Casimir bounds for spins 1 on a centred truncated tetrahedron

All 13 sites have spin s = 1. H = Σ J Sᵢ·Sⱼ over 30 bonds:
J = 4 on the path 1–2–…–12, 1–11, 1–12, 2–4, 3–9, 5–7, 6–12, 8–10
J = 1 on 1–13, 2–13, 3–13, 4–13, 5–13, 6–13, 7–13, 8–13, 9–13, 10–13, 11–13, 12–13
Bound E₀, the lowest of its 1,594,323 energies, by splitting H into solvable pieces.

Bounds are rounded outwards (lower ones down, upper ones up). Gaps, the slack and its shares come from the printed numbers.

If H is a sum of pieces, E₀ is at least the sum of their lowest eigenvalues. S(A) sums the spins on the sites A, so S(A)² = Σ s(s+1) + 2Σ Sᵢ·Sⱼ. Two such spins of sizes a and b, coupled to c (written a ⊗ b → c), have S(A)·S(B) = [c(c+1) − a(a+1) − b(b+1)]/2. Images are under the 24 symmetries generated by (1 2)(3 11)(4 12)(5 6)(9 10), (3 4)(5 9)(6 10)(7 8)(11 12) and (1 9 5)(2 3 4)(6 11 8)(7 12 10).

Minimizing each bond, E₀ ≥ −18×4×1×(1 + 1) − 12×1×(1 + 1) = −168. That would need S₁₃·S(1…12) = −12×2 = −24, below its minimum −13.

A star is a site with some of its neighbours. A linear program shares the couplings among stars:
  S₁·S(2,11,12,13) ≥ −1×(4 + 1) = −5 [12 images]
  S₁·S(2,11,12) ≥ −1×(3 + 1) = −4 [12 images]
Pairs in several pieces get their full J: 4×1 = 4 on 1–2, 1–11 (and pairs equivalent by symmetry). So E₀ ≥ −12×5 − 12×4 = −108. No weights do better: ⟨Sᵢ·Sⱼ⟩ = −1 on 1–2, 1–13; −1.5 on 1–11 (and images) obeys all such inequalities at this energy. But it makes S(1,11,12,13)² = 8 + 2×(−3×1.5 − 3×1) = −7, below its minimum 0.

Adding triangles and tetrahedra:
  S₁·S(2,11,12) ≥ −1×(3 + 1) = −4 [12 images]
  0.5 S(1,11,12,13)² ≥ 0; likewise S(2,3,4,13)², S(5,6,7,13)² and S(8,9,10,13)²
  0.5 S₁·S(2,11) ≥ −0.5×1×(2 + 1) = −1.5 [24 images]
Pairs in several pieces get their full J: 2×1 + 4×0.5 = 4 on 1–2; 3×1 + 2×0.5 = 4 on 1–11 (and pairs equivalent by symmetry). Subtract the squares' s(s+1) terms, 8×2 = 16. So E₀ ≥ −12×4 − 24×1.5 − 16 = −100. Bicliques such as S(1,13)·S(2,11,12) gain nothing.

S(A)², S(B)² and S(A)·S(B) commute, so mixed pieces are solvable too, bonded or not:
  −0.29 S₁·S(3,4,6,10,13) + 0.04 S(3,4,6,10,13)² is least at 1 ⊗ 3 → 4: −0.29×3 + 0.04×12 = −0.39 [12 images]
  −0.02 S(1,2)·S(3,7,8,9) + 0.01 S(1,2)² + 0.005 S(3,7,8,9)² is least at 2 ⊗ 4 → 6: −0.02×8 + 0.01×6 + 0.005×20 = 0 [24 images]
  0.42 S₁·S(2,11,12,13) + 0.07 S(2,11,12,13)² is least at 1 ⊗ 3 → 2: 0.42×(−4) + 0.07×12 = −0.84 [12 images]
  1.29 S₁·S(2,11,12) + 0.22 S(2,11,12)² is least at 1 ⊗ 2 → 1: 1.29×(−3) + 0.22×6 = −2.55 [12 images]
  −0.06 S(1,2)·S(3,9) + 0.02 S(1,2)² + 0.02 S(3,9)² is least at 2 ⊗ 2 → 4: −0.06×4 + 0.02×6 + 0.02×6 = 0 [12 images]
  0.13 S₁₃·S(1,2) + 0.13 S(1,2)² is least at 1 ⊗ 1 → 0: 0.13×(−2) + 0.13×2 = 0 [6 images]
Pairs in several pieces get their full J: 2×1.29 + 2×0.42 + 0.26 + 4×0.04 + 4×0.02 + 8×0.01 = 4 on 1–2; 0.44 + 0.14 + 0.08 + 2×0.01 − 2×0.02 − 0.06 − 2×0.29 = 0 on 1–3; 0.08 + 2×0.01 − 2×0.02 − 0.06 = 0 on 1–5; 2×0.08 − 8×0.02 = 0 on 1–7; 2×1.29 + 0.44 + 2×0.42 + 0.14 + 0.08 + 2×0.01 − 2×0.02 − 0.06 = 4 on 1–11; 0.42 + 3×0.14 + 0.13 + 4×0.08 − 0.29 = 1 on 1–13 (and pairs equivalent by symmetry). Subtract the squares' s(s+1) terms, 17.16×2 = 34.32. So E₀ ≥ −12×0.39 − 12×0.84 − 12×2.55 − 34.32 = −79.68.

Any state's mean energy bounds E₀ from above. A collinear state with 2, 3, 5, 6, 8, 11 down frustrates 1–12, 1–13, 2–3, 4–13, 5–6, 7–13, 9–10, 9–13, 10–13, 12–13 and gives −14×4 − 6×1 + 6×1 + 4×4 = −40. In a coupled state Sᵢ acts as gᵢS(A) (projection theorem), with g = 1 at first. Joining A to B adds the energy K times the product S(A)·S(B), where K = Σ J gᵢgⱼ over the bonds between them:
  Align S(3,5) to 2: g = 1/2.
  Align S(10,12) to 2: g = 1/2.
  S(10,12) with S₁₁, 2 ⊗ 1 → 1: product (2 − 6 − 2)/2 = −3, K = 2×4×(1/2) = 4, energy −12; g scales by (6 − 3)/2 = 3/2 and −1/2.
  S₇ with S(10,11,12), 1 ⊗ 1 → 2: product (6 − 2 − 2)/2 = 1, K = 0, energy 0; g scales by 1/2 and 1/2.
  S₆ with S(7,10,11,12), 1 ⊗ 2 → 1: product (2 − 2 − 6)/2 = −3, K = 4×(1/2) + 4×(3/8) = 3.5, energy −10.5; g scales by (2 − 3)/2 = −1/2 and 3/2.
  S₁ with S₂, 1 ⊗ 1 → 0: product (0 − 2 − 2)/2 = −2, K = 4, energy −8.
  S(6,7,10,11,12) with S₉, 1 ⊗ 1 → 2: product (6 − 2 − 2)/2 = 1, K = 4×(9/16) = 2.25, energy 2.25; g scales by 1/2 and 1/2.
  S(6,7,9,10,11,12) with S₈, 2 ⊗ 1 → 1: product (2 − 6 − 2)/2 = −3, K = 4×(3/8) + 4×(1/2) + 4×(9/32) = 4.625, energy −13.875; g scales by (6 − 3)/2 = 3/2 and −1/2.
  S₄ with S(6…12), 1 ⊗ 1 → 2: product (6 − 2 − 2)/2 = 1, K = 0, energy 0; g scales by 1/2 and 1/2.
  S(3,5) with S(4,6…12), 2 ⊗ 2 → 0: product (0 − 6 − 6)/2 = −6, K = 2×4×(1/2)×(1/2) + 4×(3/8)×(1/2) + 4×(−3/16)×(1/2) + 4×(9/32)×(1/2) = 2.9375, energy −17.625.
So E₀ ≤ −12 − 10.5 − 8 + 2.25 − 13.875 − 17.625 = −59.75, with S = 1 carried by S₁₃.

method | certified E₀ | relative gap to −68.256
30 bonds | ≥ −168.000 | 146%
+ 4215 stars | ≥ −108.000 | 58%
+ 26 triangles and tetrahedra | ≥ −100.000 | 47%
+ 48 bicliques | ≥ −100.000 | 47%
78 pieces as above | ≥ −79.680 | 17%
best mixed pieces found on pairs, ≤ 6 connected sites, stars or bicliques (0.1 s) | ≥ −79.334 | 16%
SDP, ⟨O†O⟩ ≥ 0 for O linear in the spins (6 moments, <0.1 s) | ≥ −96.601 | 42%
SDP, O quadratic (160 moments, 0.3 s) | ≥ −72.317 | 5.9%
collinear | ≤ −40.000 | 41%
coupled | ≤ −59.750 | 12%
matrix-product state (80 multiplets kept, S = 0, 2 s) | ≤ −68.256 | 0

Uncertified ⟨Sᵢ·Sⱼ⟩, averaged over images, in the matrix-product state (coupled state in brackets): −1.464 (−1.396) on 1–2, −0.648 (−0.547) on 1–11, −0.167 (0.000) on 1–13. The last split's slack, −68.256 + 79.68 = 11.424, divides among its pieces by how far their means in that state (from unrounded correlations) exceed their minima:
piece | mean | minimum | share with images
1.29 S₁·S(2,11,12) + 0.22 S(2,11,12)² | −2.14 | −2.55 | 43%
−0.29 S₁·S(3,4,6,10,13) + 0.04 S(3,4,6,10,13)² | −0.13 | −0.39 | 27%
0.42 S₁·S(2,11,12,13) + 0.07 S(2,11,12,13)² | −0.707 | −0.84 | 14%
−0.06 S(1,2)·S(3,9) + 0.02 S(1,2)² + 0.02 S(3,9)² | 0.054 | 0 | 6%
0.13 S₁₃·S(1,2) + 0.13 S(1,2)² | 0.096 | 0 | 5%
−0.02 S(1,2)·S(3,7,8,9) + 0.01 S(1,2)² + 0.005 S(3,7,8,9)² | 0.023 | 0 | 5%